Ground state of 19 particles with the inverse-cube repulsion 1/r³ in a 2D harmonic trap

19 identical classical particles move in 2 dimensions, each with the energy U = ρ²/2 at distance ρ from the centre. Each of the 171 pairs adds v = 1/r³, with r the straight-line distance. Enclose the lowest energy E₀ over all configurations.

Bounds are rounded outwards (lower ones down, upper ones up). Gaps come from the printed bounds.

The tangent in r² at r = 2.25 gives v ≥ 0.21947 − 0.026013r² (rounded outwards). As Σ_pairs r² ≤ 19 Σρ², each particle is left with U − 0.494247ρ² ≥ 0, and E₀ ≥ 37.5. A regular 19-gon at ρ = 2.53 has the distances 0.833, 1.643, 2.408, 3.108, 3.723, 4.236, 4.634, 4.905, 5.043. Unrounded, they give v = 1.73, 0.225, 0.0716, 0.0333, 0.0194, 0.0132, 0.0101, 0.00847, 0.00780, with U = 3.2005, so E₀ ≤ 101.1.

The best of 600 numerical descents (6 mirror lines), with its particles grouped by ρ, and with distances and energies from the unrounded positions:
particles | ρ | azimuths φ (°) | nearest r | ΣU | Σv within
1 | 0 | – | 1.219 | 0 | 0
6 | 1.219 | 0 60 120 180 240 300 | 1.219 | 4.460 | 4.154
6 | 2.24 | 30 90 150 210 270 330 | 1.273 | 15.057 | 0.670
6 | 2.546 | 0 60 120 180 240 300 | 1.273 | 19.444 | 0.456
Pairs between rows add 3.310 (1 with 2), 0.534 (1 with 3), 0.364 (1 with 4), 6.118 (2 with 3), 4.127 (2 with 4), 6.240 (3 with 4). The total, verified and rounded up, gives E₀ ≤ 64.94.

Let K(x, x′) = Σ_m K_m(ρ, ρ′) cos m(φ − φ′). If each K_m is a positive semidefinite form in a few functions of ρ, then Σ_ij K, with i = j included, is a sum of squares. Subtracting it and sharing the one-body terms among the pairs gives E₀ ≥ 171 min [v − 2K(x, x′) + W(x) + W(x′)] with W = [U − K(x, x)]/18. With functions adapted to the trial configuration above, a semidefinite program picks K at sampled positions, and the minimum is then bounded rigorously on small cells, and far out by the growth of U. Its dual, the relaxed optimum, is a pair distribution that no configuration need have. The table gives its (uncertified) particle count and mean ρ in zones cut midway between the rows above, omitting zones with under 0.01 and merging neighbours whose means nearly coincide. Gaps are relative to 19a|v′(a)| = 27.8, with a = 1.27 the median nearest distance.
functions for m = 0, 1, … | relaxed optimum | lower bound | gap | seconds
3 2 1 1 | 0.33 at 0.25, 14.4 at 1.36, 1.64 at 2.01, 2.63 at 2.83 | 49.0 | 57% | 4.7
4 3 2 2 1 1 | 1.24 at 0.11, 4.18 at 1.07, 12.25 at 1.99, 1.33 at 2.93 | 57.80 | 26% | 6.0
5 4 3 3 3 2 2 1 1 1 | 0.55 at 0.32, 6.27 at 1.07, 7.53 at 2.12, 4.65 at 2.6 | 63.04 | 6.8% | 8.4
7 6 5 5 4 4 4 3 3 2 2 1 1 1 | 1.19 at 0.21, 6.6 at 1.29, 11.21 at 2.43 | 64.74 | 0.72% | 13
10 8 7 7 7 6 6 5 5 4 4 3 3 3 2 2 2 1 1 1 | 1 at 0.03, 6.46 at 1.25, 11.54 at 2.42 | 64.81 | 0.47% | 40

A harmonic costs nothing on a thin ring where its own sum vanishes. On the trial's first row of 6, the unrounded angles give Σ_ij cos m(φ − φ′) = 0, 0, 0, 0, 0, 36, 0, 0, 0, 0, 0, 36, 0, 0 for m = 1 to 14. Of the best kernel's gap of 0.13 (with shares from unrounded values), 16% is the trial's Σ_ij K, led by m = 0 (13%) and m = 6 (3%). Passing from sampled positions to whole cells loses 60%, and the rest is pairs above the minimum.

The number n of particles with ρ < 2.375 is 13 in the trial and 11.81 in the best kernel's relaxed optimum. Adding up the table's zones by their means would give 7.46, but the cut runs through a zone. Once n is fixed, pairs with two, one or no particles there can have separate minima. For n = 13 a new kernel gives 78 × 0.37905 + 78 × 0.37922 + 15 × 0.37932 ≥ 64.83. One more kernel is made for n = 0 to 12 together and one for n = 14 to 19 together (57 s in all), and each n takes the best bound from any kernel, the earlier ones included:
n | E, at least
0 to 3 | 64.86
4 to 7 | 64.85
8 to 11 | 64.84
12 to 15 | 64.83
16 to 19 | 64.82
No value of n is ruled out. In all, 64.82 ≤ E₀ ≤ 64.94, a gap of 0.43% against the tangent's 99%.